Certifying the spin gap of a C₁₂H₁₂ non-Kekulé diradical with one pentagon in the extended Hubbard model

The molecule is C₁₂H₁₂, with the SMILES [CH2]C=C1C=C(C=C)C(C([CH2])=C)=C1. Its 12 carbons, numbered in that order, have one π orbital each, and the 12 bonds are 1–2–…–7, 8–9–10, 3–12, 5–8, 8–12 and 9–11. The Hamiltonian is H = −t Σ hᵢⱼ + U Σ nᵢ↑nᵢ↓ + V Σ (nᵢ − 1)(nⱼ − 1), where hᵢⱼ = Σσ (c†ᵢσ cⱼσ + h.c.) hops along a bond. Here t = 1, U = 6 and V = 1.5 on the bonds, so energies are in units of t.

For 12 π electrons in this finite lattice model, E(S) is the lowest energy with total spin S. Which spin lies lowest, and by how much?

Bounds are rounded outwards (lower ones down, upper ones up). Gaps and ratios come from the rounded numbers.

The Hückel levels are −2.3660, −1.6918, −1.4757, −0.9138, −0.5108, −0.3287, 0, 0.7935, 0.8917, 1.4527, 1.9828 and 2.1661, so 12 free electrons close a shell below a gap of 0.3287. Atom by atom, the frontier orbitals are (0.46, 0.15, −0.41, −0.07, 0.39, −0.14, −0.44, 0.34, −0.06, −0.18, −0.18, −0.22) at −0.3287 and (0, 0, 0, 0, 0, 0, 0, 0, 0, 0.71, −0.71, 0) at 0. The odd ring on atoms 3, 4, 5, 8 and 12 puts the graph outside Lieb's theorem. The table has the first four of the seven possible spins.

S | multiplets | free electrons | E(S) ≤ (Lanczos vector)
0 | 226,512 | −14.57 | −5.8457
1 | 382,239 | −14.24 | −5.8551
2 | 196,625 | −12.94 | −5.3017
3 | 44,044 | −11.14 | −4.6355

The trial states suggest Δ = E(0) − E(1) ≈ 0.0094, but a positive lower bound on Δ needs a lower bound on E(0) above −5.8551. We minimize ⟨H⟩ over moments for which ⟨A†B⟩ is a positive semidefinite matrix, and verify the dual solution in interval arithmetic. The sector enters as ⟨A†Z⟩ = 0 for Z = Σnᵢ − 12 and the total Sᶻ − S and S⁺, which annihilate a multiplet's top state. Moments are averaged over the symmetry (10↔11). Rung 0 draws A and B from 1, cᵢσ, nᵢ, nᵢ↑nᵢ↓, cᵢ↑cᵢ↓ and the spins Sᵢ, and each later rung adds a family, all together with adjoints, spin-rotated images and i ↔ j.

rung | added | moments | seconds | E(0) ≥ | E(1) ≥ | Δ ≥ | Δ ≤
0 | – | 413 and 758 | 0.7 | −14.1804 | −14.1662 | −8.3253 | 8.3205
1 | nᵢ↓cᵢ↑ on the 12 atoms | 580 and 1092 | 1.1 | −8.9114 | −8.6531 | −3.0563 | 2.8074
2 | c†ᵢσ cⱼσ′ and cᵢσ cⱼσ′ on the 12 bonds | 1271 and 2948 | 19 | −7.1748 | −6.9322 | −1.3197 | 1.0865
3 | Sᶻᵢcⱼ↑ + S⁻ᵢcⱼ↓ on the 12 bonds | 1836 and 4078 | 30 | −6.6531 | −6.5291 | −0.7980 | 0.6834

No rung proves Δ > 0: the last leaves 0.8074 between the bounds on E(0), which is 86 times the expected gap. The differences of each rung's two lower bounds, −0.2583, −0.2426 and −0.1240 from rung 1 on, are only estimates, and rungs 1, 2 and 3 have the sign opposite to the trial states'.

Fixing Sᶻ = 0 alone could never prove this order, since the triplet has such a component too. At rung 1 the bound with no condition on the spin is −8.9114, against −8.9114 for S = 0.

Some uncertified moments at rung 3, beside the symmetry-averaged trial states', are:

moment | S = 0, optimum | S = 0, trial | S = 1, optimum | S = 1, trial
⟨Sᶻ₁⟩ | 0.000 | 0.000 | 0.095 | 0.196
⟨Sᶻ₂⟩ | 0.000 | 0.000 | −0.013 | −0.106
⟨Sᶻ₃⟩ | 0.000 | 0.000 | 0.056 | 0.222
⟨Sᶻ₄⟩ | 0.000 | 0.000 | 0.074 | −0.049
⟨Sᶻ₅⟩ | 0.000 | 0.000 | 0.052 | 0.073
⟨Sᶻ₆⟩ | 0.000 | 0.000 | −0.009 | −0.036
⟨Sᶻ₇⟩ | 0.000 | 0.000 | 0.098 | 0.086
⟨Sᶻ₈⟩ | 0.000 | 0.000 | 0.077 | 0.203
⟨h₁₂⟩ | 1.165 | 1.179 | 1.139 | 1.146
⟨h₂₃⟩ | 0.736 | 0.674 | 0.753 | 0.724
⟨h₃₄⟩ | 0.930 | 1.091 | 0.891 | 0.620
⟨h₃,₁₂⟩ | 0.867 | 0.448 | 0.870 | 0.782
⟨h₄₅⟩ | 0.949 | 0.621 | 0.936 | 1.101
⟨h₅₆⟩ | 0.753 | 0.760 | 0.776 | 0.674
⟨h₅₈⟩ | 0.790 | 0.687 | 0.765 | 0.418
⟨h₆₇⟩ | 1.160 | 1.123 | 1.126 | 1.183
electrons per orbital at −0.9138 | 1.666 | 1.593 | 1.655 | 1.594
electrons per orbital at −0.5108 | 1.416 | 1.385 | 1.380 | 1.466
electrons per orbital at −0.3287 | 1.242 | 1.161 | 1.208 | 1.090
electrons per orbital at 0.0000 | 0.975 | 1.000 | 0.993 | 1.000

For other values of V the first rungs give these lower bounds on Δ.

V | E(1) ≤ | E(0) ≤ | difference | rung 1 | rung 2
0 | −4.761 | −4.757 | 0.004 | −1.433 | −1.224
0.75 | −5.254 | −5.247 | 0.007 | −2.098 | −1.269
3 | −7.717 | −7.700 | 0.017 | −6.535 | −1.787
6 | −26.451 | −26.505 | −0.054 | −9.597 | −5.559